Two electrons in a row of four wells, in one dimension

Two electrons (ħ = m = 1) move in the continuum on the whole line, in the potential v(x) = −4 exp(−(x + 4.5)²) − 4 exp(−(x + 1.5)²) − 4 exp(−(x − 1.5)²) − 4.5 exp(−(x − 4.5)²). They have the softened Coulomb repulsion w(r) = 1/√(r² + 0.25). E is the lowest singlet, and E′ the lowest triplet.

Bounds, including those on v and orbital energies, are rounded outwards (lower ones down, upper ones up). Tabulated gaps come from the printed numbers.

Cutting the line at ±8 with Neumann conditions can only lower E, and v ≥ −0.001 outside. With one or two electrons out there, their repulsion dropped and the rest bounded as below, the energy is at least −3.199 − 0.001 = −3.200 or −2 × 0.001 = −0.002. So a lower bound for |x| < 8 holds on the whole line, up to −3.200.

Inside the cuts, orbitals 1 to 4 have energies of at least −3.199, −2.832, −2.790, −2.749. Dropping w gives E ≥ −2 × 3.199 = −6.398.

A preliminary trial state gives E ≤ −5.88. Bazley's inequality w ≥ P[P(w + c)⁻¹P]⁻¹P − c holds for any projection P and shift c > 0. If P keeps the orbital products with energy under the cutoff −5.88 + c, all others stay at or above −5.88, and a finite matrix gives the bound. For the orbitals (1,1) alone, ⟨w⟩ ≈ 1.428 would become 1/0.6751 − 0.2 ≈ 1.281 at c = 0.2. The cutoff −5.68 keeps (1,1), (1,2), (1,3) and (1,4), where 1/(w + 0.2) ≈ [[0.675, −0.062, 0.075, 0.044], [−0.062, 2.566, 0.478, 0.089], [0.075, 0.478, 2.506, −0.482], [0.044, 0.089, −0.482, 2.693]]. From unrounded entries and orbital energies, H becomes [[−5.102, 0.049, −0.062, −0.037], [0.049, −5.823, −0.085, −0.030], [−0.062, −0.085, −5.755, 0.081], [−0.037, −0.030, 0.081, −5.759]], which gives −5.886. The final trial state's main configurations in the first eight orbitals have these uncertified weights.
orbitals | energy | in that matrix's lowest state | in the final trial state
(1,2) | −3.199 − 2.832 = −6.031 | 0.5534 | 0.5501
(1,3) | −3.199 − 2.790 = −5.989 | 0.3926 | 0.3948
(1,4) | −3.199 − 2.749 = −5.948 | 0.0539 | 0.0549
all others | – | 0.0001 | 0.0002

Rayleigh–Ritz with walls at ±8 gives upper bounds, and gaps are relative to w's effect, 0.513.
c | cutoff | Neumann states | lower | upper | gap | time
0.2 | −5.68 | 4 | −5.88541 | −5.88497 | 0.086% | 30 ms
2 | −3.88 | 16 | −5.885121 | −5.885082 | 0.0076% | 30 ms
5 | −0.88 | 65 | −5.8851177 | −5.8851110 | 0.0013% | 30 ms
So −5.8851177 ≤ E ≤ −5.8851110. Even without w, the enclosures of the orbital energies would leave a gap of 4.6×10⁻⁶. Removing one electron leaves one electron in [−3.19844, −3.19843], costing 2.6866710 to 2.6866877.

The same method encloses the other state.
state | bound without w (inside the cuts) | main orbitals and weight | lower | upper | minus E
lowest triplet | −6.031 | (1,2), 55% | −5.8851138 | −5.8851070 | [−0.0000028, 0.0000107]

Other repulsions give:
w | E | E′ − E (≥ 0 by Lieb–Mattis)
0.1/√(r² + 0.25) | [−6.25480, −6.25478] | [0.24376, 0.24380]
0.25/√(r² + 0.25) | [−6.04725, −6.04723] | [0.06101, 0.06105]
0.5/√(r² + 0.25) | [−5.95002, −5.95000] | [0.00008, 0.00012]
1.5/√(r² + 0.25) | [−5.82481, −5.82479] | [0, 0.00002]